Closed-walk bounds for the Γ-matrix Kitaev model on the triangle-decorated honeycomb lattice, K = (1, 1)

Eight-level systems, each with seven anticommuting Hermitian matrices Γ that square to 1, sit on the infinite honeycomb lattice with an extra site joined to both ends of every bond. Its 2D cell has five sites (A1, A2, B1 to B3), and A2(−1,0) is A2 shifted by (−1,0) cells. Each cell's nine bonds form two symmetry classes:
class 1, K₁ = 1: A1–A2, A1–A2(−1,0), A1–A2(0,−1) (original bonds, making a connected net)
class 2, K₂ = 1: A1–B1(0,−1), A1–B2, A1–B3(−1,0), A2–B1, A2–B2, A2–B3 (making a connected net)
A site uses a different Γ for each of its bonds in H = Σ K ΓᵢΓⱼ. Bound the ground-state energy per site, e, without assuming a flux sector.

Bounds are rounded outwards (lower ones down, upper ones up). Gaps come from the printed bounds.

Kitaev's mapping turns H into free Majorana fermions with conserved bond signs uᵢⱼ = −uⱼᵢ = ±1. For the best signs, e = −⟨|ε|⟩/2, averaged over the eigenvalues ε of Mᵢⱼ = iKuᵢⱼ. Row sums show |ε| ≤ 6. The moments μₙ = ⟨εⁿ⟩ count closed walks, and odd loops cancel against their reverses. Let w₁, w₂, w₃, w₄ be the mean product of iu around these loops, from −1 (π flux) to 1:
w₁: A1–A2–A1(1,0)–A2(1,−1)–A1(1,−1)–A2(0,−1), one hexagon a cell
w₂: A1–A2–B3–A1(1,0)–A2(1,−1)–A1(1,−1)–A2(0,−1)–B1(0,−1), six octagons a cell
w₃: A1–B2–A2–B3–A1(1,0)–A2(1,−1)–A1(1,−1)–A2(0,−1), six octagons a cell
w₄: A1–A2–B3–A1(1,0)–A2(1,−1)–A1(1,−1)–B3(0,−1)–A2(0,−1), three octagons a cell
With ΣK² = 6 at A1 and 2 at B1,
  μ₂ = 18/5
  μ₄ = 30
  μ₆ = 1506/5 + (12/5)w₁
  μ₈ = 16422/5 + 96w₁ + (96/5)w₂ + (96/5)w₃ + (48/5)w₄
  μ₁₀ = 187698/5 + 2388w₁ + 720w₂ + 720w₃ + 360w₄ + 72v
where −1 ≤ v ≤ 1 averages the 18 further loops a cell that 10 steps can trace.

Per cell, M maps the amplitudes of three B sites onto only two A sites, so 1/5 of the modes are zero in every sector. Leaving those out makes μ₀ = 4/5. Cauchy–Schwarz gives e ≥ −√(μ₀μ₂)/2 ≥ −0.8486. An even polynomial that touches t = |ε| from above at 3/2 and 7/2 uses more:
  53361 + 36892t² − 2192t⁴ + 64t⁶ − 84000t = (2t − 3)²(2t − 7)²(121 + 40t + 4t²) ≥ 0.
Averaging gives 84000⟨|ε|⟩ ≤ 645084/5 + (768/5)w₁, which is at most 645852/5, at w₁ = 1. So e ≥ −53821/70000 > −0.7689.

For a trial sector, take u = 1 along each bond as listed, but −1 on A1–A2, A1–B1(0,−1), A1(0,1)–B1 and A2(0,1)–B3(0,1), repeated by (1,0) and (1,−2). Then w₁ = −1, w₂ = 1/3, w₃ = 1/3 and w₄ = 1/3, and this sector has μ₄ = 30 and μ₆ = 1494/5. Hölder's inequality gives e ≤ −√(μ₂³/μ₄)/2 ≤ −0.6235, and polynomials under |ε| of degree 8, 12 and 60 give −0.6945, −0.7186 and −0.7417. An uncertified band sum is −0.7419.

Any even polynomial above |ε| on [0, 6] bounds e from below once every loop is given its worst flux. A linear program picks one of each degree, and Sturm's theorem checks it. The last two columns describe the uncertified optimum, and like the gap they use the loop relations.
degree | loop types | e ≥ | with loop relations | relative gap to −0.7417 | touches at t | w₁, w₂, w₃, w₄
2 | 0 | −0.8486 | −0.8486 | 14% | 2.1 | –
4 | 0 | −0.8227 | −0.8227 | 11% | 2.0, 6.0 | –
6 | 1 | −0.7655 | −0.7655 | 3.2% | 1.3, 3.2 | 1
8 | 4 | −0.7630 | −0.7630 | 2.9% | 1.2, 3.2, 6.0 | 1, −1, −1, −1
10 | 8 | −0.7525 | −0.7525 | 1.5% | 1.0, 2.4, 3.5 | 1, −1, −1, −1
12 | 25 | −0.7519 | −0.7511 | 1.3% | 1.0, 2.4, 3.5, 6.0 | 0.85, −1, −0.24, −0.82
14 | 109 | −0.7492 | −0.7473 | 0.76% | 0.8, 2.1, 3.1, 3.7 | 0.8, −0.4, −0.4, −0.4
The 1323 loop relations at degree 14 are among the linear inequalities that follow when two loops' signs fix that of a third.

The best lower bound is the table's entry for degree 14 with loop relations, from a separate polynomial that isn't printed. So −0.7473 ≤ e ≤ −0.7417. The 0.0056 between the bounds is too wide for this energy argument to fix the sign of w₁, w₂ or w₃. Only w₁, w₂ and w₃ were tested in this way.